Density-matrix conditions for a 12-site piece of the triangular lattice in the Hubbard model

The sites, with one orbital each, lie on a triangular grid:

       1           2
 3   4   5   6   7   8
       9      10
            11  12

The 16 nearest-neighbour bonds are 3–4–5–6–7–8, 10–11–12, 1–4, 1–5, 2–7, 2–8, 4–9, 5–9, 6–10, 7–10 and 10–12. The Hamiltonian is H = −t Σ hᵢⱼ + U Σ nᵢ↑nᵢ↓, where hᵢⱼ = Σσ (c†ᵢσ cⱼσ + h.c.) hops along a bond. Here t = 1 and U = 4, so energies are in units of t.

We bound E₀, the lowest energy of this finite lattice model with 12 electrons and any spin, by minimizing ⟨H⟩ under conditions that every two-electron density matrix obeys. The dual solutions are verified in interval arithmetic.

Bounds are rounded outwards (lower ones down, upper ones up). Gaps, gains and their percentages come from the printed numbers.

The one-electron levels are −3.009, −2.602, −1.732, −0.736, −0.229, 0, 0.905, 1 (twice), 1.716, 1.732 and 1.954, so 12 free electrons close a shell below a gap of 0.905. The best determinant found, which breaks spin symmetry with |n↑ − n↓| up to 0.86, gives E₀ ≤ −5.854 and a Lanczos vector of spin 1 over 853,776 determinants gives E₀ ≤ −7.218, a correlation energy of 1.364.

Averaged over spin rotations and the 16 permutations of the sites that preserve H, the one- and two-electron density matrices have 1228 distinct entries, which fix ⟨H⟩ and are tied by ⟨Σnᵢ⟩ = 12 and ⟨c†c(Σnᵢ − 12)⟩ = 0. Condition D asks for ⟨A†A⟩ ≥ 0 for every combination A of products cc, which gives blocks of 78 singlet and 66 triplet pairs. Alone, it lets all 66 electron pairs take the ground state of two electrons with the one-body terms divided by 11. That energy is at least −0.5146 for a singlet and −0.5101 for a triplet, so E₀ ≥ 66×(−0.5146) = −33.9636. This puts 8.79 electrons in one orbital.

Q does the same for c†c†, and G for c†c less a constant, with 144 charge and 144 spin operators. T1 and T2 ask for ⟨A†A + AA†⟩ ≥ 0 with A made of ccc or of c†cc, in which three-electron terms cancel. Here their terms lie on at most two sites or on one of the 23 connected triples. Symmetry splits the blocks further.

conditions | largest block | seconds | E₀ ≥ | gap/correlation energy
DQ | 34 | 1.5 | −10.965 | 275%
DG | 56 | 2.0 | −8.459 | 91%
DQG | 56 | 2.2 | −8.171 | 70%
DQG + T1 | 69 | 2.8 | −7.923 | 52%
DQG + T2 terms within a bond | 56 | 2.8 | −8.166 | 70%
DQG + T2 terms on any two sites | 154 | 3.2 | −7.966 | 55%
DQG + T1 + T2 | 214 | 6.9 | −7.651 | 32%

The optima found violate the missing conditions by these lowest eigenvalues, for A with a unit vector of coefficients over distinct products of spin orbitals.

optimum | Q (singlet, triplet) | G (charge, spin) | T1 (spin ½, 3/2) | T2 (spin ½, 3/2)
D | −4.9, −4.9 | −25, −44 | −4.2, −2.9 | −24, −24
DQ | imposed | −0.55, −0.64 | −0.12, −0.057 | −0.69, −0.66
DG | −0.17, −0.018 | imposed | −0.12, −0.027 | −0.12, −0.046
DQG | imposed | imposed | −0.052, −0.024 | −0.065, −0.041
DQG + T1 | imposed | imposed | imposed | −0.026, −0.031

A most violated T2 operator at the DQG optimum has 1%, 69% and 30% of its weight on one, two and three sites. Of the 0.520 that T1 and T2 gain together, T1 alone brings 48% and T2 within bonds 1%. Taking one block out of DQG lowers its unrounded bound by 0.424 for G's spin block, 0.216 for Q's singlets, 0.167 for D's singlets, 0.092 for G's charge block and 0.010 for Q's triplets, and by under 0.001 for D's triplets. Some of the uncertified optimal moments compare with the symmetry-averaged trial state's as follows.

moment | DQ | DQG | all five | trial state
⟨n₁⟩ | 1.040 | 1.027 | 1.011 | 0.998
⟨n₂⟩ | 0.977 | 0.976 | 0.980 | 0.944
⟨n₃⟩ | 1.054 | 1.068 | 1.066 | 1.062
⟨n₄⟩ | 1.020 | 1.018 | 1.020 | 1.019
⟨n₅⟩ | 1.016 | 1.016 | 1.018 | 1.056
⟨n₁↑n₁↓⟩ | 0.067 | 0.084 | 0.081 | 0.071
⟨n₂↑n₂↓⟩ | 0.035 | 0.077 | 0.087 | 0.072
⟨n₃↑n₃↓⟩ | 0.077 | 0.111 | 0.115 | 0.115
⟨n₄↑n₄↓⟩ | 0.075 | 0.120 | 0.133 | 0.137
⟨n₅↑n₅↓⟩ | 0.072 | 0.118 | 0.139 | 0.172
⟨h₁₄⟩ | 0.640 | 0.658 | 0.630 | 0.620
⟨h₁₅⟩ | 0.886 | 0.769 | 0.785 | 0.712
⟨h₂₇⟩ | 0.703 | 0.706 | 0.699 | 0.486
⟨h₂₈⟩ | 1.234 | 1.046 | 1.026 | 1.373
⟨h₃₄⟩ | 1.362 | 1.163 | 1.209 | 1.241
⟨S₁·S₄⟩ | −0.266 | −0.143 | −0.139 | −0.140
⟨S₁·S₅⟩ | −0.547 | −0.192 | −0.217 | −0.172
⟨S₂·S₇⟩ | −0.359 | −0.147 | −0.122 | −0.022
⟨S₂·S₈⟩ | −1.014 | −0.358 | −0.323 | −0.554
natural occupation 5 | 1.743 | 1.531 | 1.546 | 1.659
natural occupation 6 | 1.300 | 1.171 | 1.095 | 1.000
natural occupation 7 | 0.360 | 0.532 | 0.566 | 0.972
natural occupation 8 | 0.360 | 0.453 | 0.467 | 0.258

As the electron number N varies, the first three rungs give these lower bounds.

N | best determinant | trial spin | E₀ ≤ | DQ | DG | DQG | last gap/correlation energy
8 | −11.175 | 0 | −12.488 | −14.481 | −12.888 | −12.779 | 22%
9 | −10.610 | 1/2 | −11.966 | −14.486 | −12.597 | −12.468 | 37%
10 | −9.594 | 1 | −11.203 | −14.129 | −11.899 | −11.764 | 35%
11 | −8.025 | 1/2 | −9.666 | −13.047 | −10.489 | −10.342 | 41%
12 | −5.854 | 1 | −7.218 | −10.965 | −8.459 | −8.171 | 70%
13 | −3.090 | 1/2 | −4.324 | −7.862 | −5.966 | −5.379 | 85%
14 | −0.156 | 1 | −1.333 | −4.055 | −3.044 | −2.052 | 61%